Lower bounds from spin-reflection positivity for a C₁₂H₁₂ non-Kekulé diradical with one hexagon in the Hubbard model

The molecule is C₁₂H₁₂, with the SMILES [CH2]C1=CC(=C)C(=C)C(C=C)=C1[CH2]. Its 12 carbons, numbered in that order, have one π orbital each, and the 12 bonds are 1–2–3–4–5, 6–7, 8–9–10, 11–12, 2–11, 4–6, 6–8 and 8–11. The Hamiltonian is H = −t Σ hᵢⱼ + U Σ nᵢ↑nᵢ↓, where hᵢⱼ = Σσ (c†ᵢσ cⱼσ + h.c.) hops along a bond. Here t = 1 and U = 6, so energies are in units of t.

E(M) is the lowest energy of this finite lattice model with 12 π electrons and Sᶻ = M, that is, with total spin at least M. We certify these energies and the spin gap.

Bounds are rounded outwards (lower ones down, upper ones up), unless marked ≈. Differences and percentages come from the printed numbers, and errors marked < are rounded up.

Atoms 1, 3, 5, 6, 9 and 11 form one sublattice, against six in the other, and we start from half the difference, M = 0. Exchange particles and holes for the down spins, with a sign on one sublattice. A state becomes a 924×924 matrix W, indexed by the occupations a of six up electrons and b of six down holes. H acts as L(W) = TW + WT + D∘W, where T is the spinless hopping, ∘ multiplies entries, and D(a, b) = 36 − 6a·b. The cross term is minus a Gram matrix.

Replacing a Hermitian W by |W| can't raise that term and changes no other, so some lowest state has W₀ ⪰ 0 (Lieb). If W ≻ 0 and L(W) ⪰ eW, then E(0) tr(W₀W) = tr(W₀L(W)) ≥ e tr(W₀W). This matrix form of Barta's bound needs only 924×924 factorizations for 853,776 amplitudes. The Hückel levels are ±2.381, ±1.618, ±1.574, ±0.925, ±0.618 and 0 (twice). W = 1 has L(W) = 2T, so the lowest six give e ≈ 2×(−7.116) = −14.232. The best determinant found gives −3.84798 and a converged Lanczos vector −4.87739. Errors below are measured from the latter, as shares of the correlation energy between the two, 1.02941.

The matrix exp(−βT) is a projected spin-density-wave state, and multiplying its entries by exp(−gD), a Gutzwiller factor, keeps it positive. With tr W² = 1 and δ = 10⁻⁷ added to the diagonal, the largest e and the Rayleigh quotient bracket E(0) (a dash is below −100):

β | g = 0 | g = 0.05 | g = 0.1 | g = 0.2 | g = 0.3
0.15 | [−9.1, −2.9] | [−10.2, −2.3] | [−11.1, −1.8] | [−12.4, −1.1] | [−13.2, −0.6]
0.3 | [−7.3, −4.07] | [−7.3, −3.7] | [−8.7, −3.1] | [−10.8, −2.0] | [−12.2, −1.1]
0.4 | [−21, −4.06] | [−6.1, −4.16] | [−7.4, −3.7] | [−9.9, −2.5] | [−11.7, −1.5]
0.7 | [–, −2.6] | [−22, −4.07] | [−6.6, −4.49] | [−7.9, −3.6] | [−10.3, −2.3]
1.5 | [–, 0.7] | [−54, −2.1] | [−19, −3.8] | [−8.2, −4.43] | [−9.0, −3.2]
3 | [–, 2.4] | [−70, −0.8] | [−31, −2.9] | [−14.1, −4.29] | [−11.3, −3.4]

The best lower bound here, at β = 0.4 and g = 0.05, errs by 119%, and the best upper bound, at β = 0.7 and g = 0.1, by 38%. Lanczos vectors grown from W = 1 needn't be positive, so δ is tuned for their lower bounds.

steps | least eigenvalue of W | δ | E(0) ≥ | error | E(0) ≤ | error
4 | −0.008 | 0.03 | −7.05 | 211% | −4.159 | 70%
8 | −0.005 | 0.03 | −7.14 | 220% | −4.698 | 17%
12 | −0.003 | 0.03 | −8.91 | 392% | −4.827 | 4.9%
16 | −0.002 | 0.03 | −9.61 | 460% | −4.862 | 1.5%
24 | 4×10⁻⁵ | 0.001 | −6.10 | 119% | −4.87682 | 0.055%
32 | 5×10⁻⁵ | 10⁻⁴ | −5.04 | 16% | −4.87737 | 0.0019%
48 | 7×10⁻⁵ | 3×10⁻⁶ | −4.8841 | 0.65% | −4.87739 | <0.0010%

After 124 Lanczos steps, W's eigenvalues begin 0.414, 0.412, 0.187, 0.187 and 0.187. With δ = 10⁻⁹ it proves −4.87740 ≤ E(0) ≤ −4.87739, in 15 s. Other sectors go the same way.

M | size of W | free electrons | E(M) ≥ | E(M) ≤ | E(M) − E(M − 1)
0 | 924 | −14.232 | −4.8774 | −4.8773 | –
1 | 792 | −14.232 | −4.8113 | −4.8112 | [0.0660, 0.0662]
2 | 495 | −12.996 | −4.4155 | −4.4154 | [0.3957, 0.3959]
3 | 220 | −11.146 | −3.8252 | −3.8251 | [0.5902, 0.5904]
4 | 66 | −7.998 | −2.8665 | −2.8664 | [0.9586, 0.9588]
5 | 12 | −4.762 | −1.5682 | −1.5681 | [1.2982, 1.2984]
6 | 1 | 0.000 | 0.0000 | 0.0000 | [1.5681, 1.5682]

So the ground state is a singlet, and the lowest state of higher spin is 0.0660 to 0.0662 above it, against 0.000 for free electrons.